Closed-walk bounds for the Γ-matrix Kitaev model on a 2/9-depleted kagome lattice, K = (3, 3, 2)

Spins 3/2, each with five anticommuting Hermitian matrices Γ that square to 1, sit on an infinite kagome lattice with 2/9 of its sites removed. Its 2D cell has seven sites (A, B1 to B4, C1, C2), and C1(0,1) is C1 shifted by (0,1) cells. Each cell's ten bonds form three symmetry classes:
class 1, K₁ = 3: A–B1, A–B2, A–B3, A–B4 (making four-arm stars)
class 2, K₂ = 3: B1–C1, B2–C2, B3–C1(0,1), B4–C2(1,−1) (making three-site paths)
class 3, K₃ = 2: B1–B2, B3–B4 (making dimers)
A site uses a different Γ for each of its bonds in H = Σ K ΓᵢΓⱼ. Bound the ground-state energy per site, e, without assuming a flux sector.

Bounds are rounded outwards (lower ones down, upper ones up). Gaps come from the printed bounds.

Kitaev's mapping turns H into free Majorana fermions with conserved bond signs uᵢⱼ = −uⱼᵢ = ±1. For the best signs, e = −⟨|ε|⟩/2, averaged over the eigenvalues ε of Mᵢⱼ = iKuᵢⱼ. Row sums show |ε| ≤ 12. The moments μₙ = ⟨εⁿ⟩ count closed walks, and odd loops cancel against their reverses. Let w₁, w₂, w₃, w₄, w₅, w₆, w₇ be the mean product of iu around these loops, from −1 (π flux) to 1:
w₁: A–B1–C1–B3(0,−1)–B4(0,−1)–C2(1,−2)–B2(1,−2)–A(1,−2)–B3(1,−2)–C1(1,−1)–B1(1,−1)–B2(1,−1)–C2(1,−1)–B4, one 14-site loop a cell
w₂: A–B3–C1(0,1)–B1(0,1)–A(0,1)–B3(0,1)–B4(0,1)–C2(1,0)–B2(1,0)–B1(1,0)–C1(1,0)–B3(1,−1)–A(1,−1)–B2(1,−1)–C2(1,−1)–B4, four 16-site loops a cell
w₃: A–B3–C1(0,1)–B1(0,1)–B2(0,1)–A(0,1)–B4(0,1)–C2(1,0)–B2(1,0)–B1(1,0)–C1(1,0)–B3(1,−1)–A(1,−1)–B2(1,−1)–C2(1,−1)–B4, four 16-site loops a cell
w₄: A–B3–C1(0,1)–B1(0,1)–A(0,1)–B4(0,1)–C2(1,0)–B2(1,0)–A(1,0)–B1(1,0)–C1(1,0)–B3(1,−1)–A(1,−1)–B2(1,−1)–C2(1,−1)–B4, one 16-site loop a cell
w₅: A–B2–B1–C1–B3(0,−1)–B4(0,−1)–C2(1,−2)–B2(1,−2)–A(1,−2)–B3(1,−2)–C1(1,−1)–B1(1,−1)–B2(1,−1)–C2(1,−1)–B4–B3, two 16-site loops a cell
w₆: A–B2–B1–C1–B3(0,−1)–B4(0,−1)–C2(1,−2)–B2(1,−2)–B1(1,−2)–A(1,−2)–B3(1,−2)–C1(1,−1)–B1(1,−1)–B2(1,−1)–C2(1,−1)–B4, two 16-site loops a cell
w₇: A–B2–B1–C1–B3(0,−1)–B4(0,−1)–C2(1,−2)–B2(1,−2)–A(1,−2)–B4(1,−2)–B3(1,−2)–C1(1,−1)–B1(1,−1)–B2(1,−1)–C2(1,−1)–B4, two 16-site loops a cell
With ΣK² = 36 at A, 22 at B1 and 18 at C1,
  μ₂ = 160/7
  μ₄ = 6400/7
  μ₆ = 302656/7
  μ₈ = 15321616/7
  μ₁₀ = 800169040/7
  μ₁₂ = 42480776992/7
  μ₁₄ = 2278418193232/7 + 8503056w₁
  μ₁₆ = 17585827256848 + (13876987392/7)w₁ + (2448880128/7)w₂ + (2448880128/7)w₃ + (1377495072/7)w₄ + (544195584/7)w₅ + (544195584/7)w₆ + (544195584/7)w₇
  μ₁₈ = 6690120319581232/7 + (1959716322432/7)w₁ + 90914674752w₂ + 90914674752w₃ + (371923669440/7)w₄ + (135912847104/7)w₅ + (135912847104/7)w₆ + (135912847104/7)w₇ + (60456728160/7)v
where −1 ≤ v ≤ 1 averages the 15 further loops a cell that 18 steps can trace.

Cauchy–Schwarz gives e ≥ −√μ₂/2 ≥ −2.3905. An even polynomial that touches t = |ε| from above at 3 and 7 uses more:
  53361 + 9223t² − 137t⁴ + t⁶ − 42000t = (t − 3)²(t − 7)²(121 + 20t + t²) ≥ 0.
Averaging gives 42000⟨|ε|⟩ ≤ 1275063/7 for any flux. So e ≥ −425021/196000 > −2.1685.

For a trial sector, take u = 1 along each bond as listed, but −1 on B3(0,1)–C1(0,2), repeated by (1,0) and (1,−2). Then w₁ = 1, w₂ = −1, w₃ = −1, w₄ = −1, w₅ = −1, w₆ = −1 and w₇ = −1, and this sector has μ₄ = 6400/7 and μ₆ = 302656/7. Hölder's inequality gives e ≤ −√(μ₂³/μ₄)/2 ≤ −1.8070, and polynomials under |ε| of degree 8, 12, 16, 20 and 60 give −2.0053, −2.0402, −2.0672, −2.0925 and −2.1052. An uncertified band sum is −2.1052.

Any even polynomial above |ε| on [0, 12] bounds e from below once every loop is given its worst flux. A linear program picks one of each degree, and Sturm's theorem checks it. The last two columns describe the uncertified optimum.
degree | loop types | e ≥ | relative gap to −2.1052 | touches at t | w₁, w₂, w₃, w₄
2 | 0 | −2.3905 | 14% | 4.8 | –
4 | 0 | −2.3134 | 9.9% | 4.4, 12.0 | –
6 | 0 | −2.1677 | 3.0% | 2.8, 7.0 | –
8 | 0 | −2.1606 | 2.6% | 2.7, 6.9, 12.0 | –
10 | 0 | −2.1251 | 0.95% | 1.9, 4.8, 7.3 | –
12 | 0 | −2.1222 | 0.81% | 1.8, 4.7, 7.3, 12.0 | –
14 | 1 | −2.1113 | 0.29% | 1.4, 4.1, 6.5, 7.4 | 1
16 | 7 | −2.1107 | 0.26% | 1.4, 4.1, 6.4, 7.4, 12.0 | 1, −1, −1, −1
18 | 13 | −2.1073 | 0.10% | 1.3, 3.7, 5.0, 6.9, 7.5 | 1, −1, −1, −1
20 | 14 | −2.1072 | 0.095% | 1.3, 3.6, 4.9, 6.9, 7.5 | 1, −1, −1, −1

The best lower bound is the table's entry for degree 20, from a separate polynomial that isn't printed. So −2.1072 ≤ e ≤ −2.1052. The 0.002 between the bounds is too wide for this energy argument to fix the sign of w₁, w₂ or w₃. Only w₁, w₂ and w₃ were tested in this way.